Contact forces on a line: energy bounds for ABCD with masses 1 : 3 : 3 : 1

Particles on a continuous line, at zero total momentum, have H = Σpᵢ²/2mᵢ − Σgᵢⱼ δ(xᵢ − xⱼ), with ħ = 1, masses m_A = 1, m_B = 3, m_C = 3 and m_D = 1, and couplings g_AB = 2, g_AC = 1, g_AD = 4, g_BC = 0, g_BD = 1 and g_CD = 2. Bound the bottom E of the spectrum of ABCD, and test its stability.

Bounds given as decimals are rounded outwards (lower ones down, upper ones up), and decimal values of ε down. Percentages come from the printed numbers.

Pairs. If the kinetic energy is shared out as Σaᵢⱼpᵢⱼ², with pᵢⱼ conjugate to xᵢ − xⱼ, each attractive pair contributes at least −g²/4a. With μ the reduced mass, the naive a = 1/(6μ) drops the pairs' overall motion, and Hall and Post's a = (mᵢ + mⱼ)/(2μΣm) does not. Their optimized version also mixes spectators' momenta into each pᵢⱼ (particles are numbered alphabetically). Percentages are gaps to the best upper bound, relative to its size.
The attractive pairs AB, AC, AD, BD and CD get a = (2/9, 2/9, 1/3, 2/9, 2/9) and E ≥ −9/2 − 9/8 − 12 − 9/8 − 9/2 = −93/4 (112%), or a = (1/3, 1/3, 1/4, 1/3, 1/3) and E ≥ −3 − 3/4 − 16 − 3/4 − 3 = −47/2 (115%). With p₁₂ = (p₁ − p₂)/2 + (1/167)p₃ + (13/167)p₄, p₁₃ = (p₁ − p₃)/2 + (1/24)p₂ + (13/360)p₄, p₁₄ = (p₁ − p₄)/2 + (13/308)p₂ − (13/308)p₃, p₂₄ = (p₂ − p₄)/2 − (13/360)p₁ − (1/24)p₃ and p₃₄ = (p₃ − p₄)/2 − (13/167)p₁ − (1/167)p₂, the shares can be a = (0.3991, 0.2104, 0.7671, 0.2104, 0.3991), rounded down, and E ≥ −12.61 (15%).

Orderings. Cut space into the orderings of the particles, and split each contact's g into shares y and y′ for the two orderings that meet there. In one ordering, give the particles numbers u that step up by y from left to right. Completing the squares |∂ᵢΨ + 2mᵢuᵢΨ|², with Σmu shifted to 0, absorbs those shares and leaves the energy ε = −2[Σmu² − (Σmu)²/Σm], so E ≥ min ε. One choice is y = g/2. Another is Barta's, 2mᵢuᵢ = −∂ᵢ ln ψ for ψ = exp(−Σκᵢⱼ|xᵢ − xⱼ|) with κ = μg, and then ε is ψ's local energy. Mirror images are counted together.
Here κ = 3/2 (AB), 3/4 (AC), 2 (AD), 0 (BC), 3/4 (BD) and 3/2 (CD).
ordering | ε for y = g/2 | 2mu from ψ | its ε
ABCD | −4 | −17/4, 3/4, −3/4, 17/4 | −73/4
ABDC | −12 | −17/4, 3/4, 5/4, 9/4 | −43/4
ACBD | −1 | −17/4, −3/4, 3/4, 17/4 | −73/4
ACDB | −39/4 | −17/4, −3/4, 11/4, 9/4 | −55/4
ADBC | −43/4 | −17/4, −1/4, 9/4, 9/4 | −43/4
ADCB | −16 | −17/4, −1/4, 9/4, 9/4 | −43/4
BACD | −12 | −9/4, −5/4, −3/4, 17/4 | −43/4
BADC | −52 | −9/4, −5/4, 5/4, 9/4 | −13/4
BCAD | −43/4 | −9/4, −9/4, 1/4, 17/4 | −43/4
BDAC | −31 | −9/4, −11/4, 11/4, 9/4 | −37/4
CABD | −39/4 | −9/4, −11/4, 3/4, 17/4 | −55/4
CBAD | −16 | −9/4, −9/4, 1/4, 17/4 | −43/4
Halving is limited by BADC, where u = (0, 1, 3, 4) and E ≥ −2[58 − 16²/8] = −52 (375%). Barta's choice is limited by ABCD, and gives E ≥ −73/4 (67%).

Best shares. Maximizing min ε, with y + y′ ≥ g at each contact, is a convex problem, whose solution is rounded here. The last column compares its multipliers with the orderings' probabilities in the best one-term trial state, each rounded so that they add up to 1.
ordering | y | ε | probability
ABCD | 1.75, −0.17, 1.75 | −11.18 | 0.101 / 0.072
ABDC | 1.94, 0.51, 0.25 | −11.34 | 0.086 / 0.090
ACBD | 1.58, 0.17, 1.58 | −11.18 | 0.074 / 0.058
ACDB | 1.54, 1.39, −0.58 | −11.25 | 0.079 / 0.072
ADBC | 2.05, 0.49, 0.01 | −11.14 | 0.088 / 0.086
ADCB | 1.95, 0.61, −0.01 | −11.30 | 0.089 / 0.086
BACD | 0.25, 0.51, 1.94 | −11.34 | 0.086 / 0.090
BADC | 0.06, 1.58, 0.06 | −11.17 | 0.069 / 0.112
BCAD | 0.01, 0.49, 2.05 | −11.14 | 0.088 / 0.086
BDAC | −0.54, 2.42, −0.54 | −11.25 | 0.072 / 0.090
CABD | −0.58, 1.39, 1.54 | −11.25 | 0.079 / 0.072
CBAD | −0.01, 0.61, 1.95 | −11.30 | 0.089 / 0.086
So E ≥ −11.34, and with six decimals in y, E ≥ −11.24 (2.6%, 0.09 s).

Upper bounds. The state exp(−Σ c × gap between neighbours) is continuous if each rate c depends only on the two groups that the gap separates, and an ordering then has weight Π1/c, as does its mirror image.
Barta's ψ has c = 17/4 (A|BCD), 9/4 (B|ACD), 9/4 (C|ABD), 17/4 (D|ABC), 7/2 (AB|CD), 5 (AC|BD) and 9/2 (AD|BC), and the weighted mean of its ε gives E ≤ −10.26. Rates (4, 3.2, 3.2, 4, 4.4, 5.5, 4.6) give −10.79, and a sum of six such terms gives −10.95 (6.3 s).

Result. The same method bounds the fragments, whose energies are the break-up thresholds. For the whole cluster, −11.24 ≤ E ≤ −10.95. The thresholds obey E(ABD) ≥ −7.33, E(ACD) ≥ −7.33, E(BC) + E(AD) ≥ −4.00 and E(CD) + E(AB) ≥ −3.00, and the rest are no lower than the last, so ABCD is stable by at least 3.6.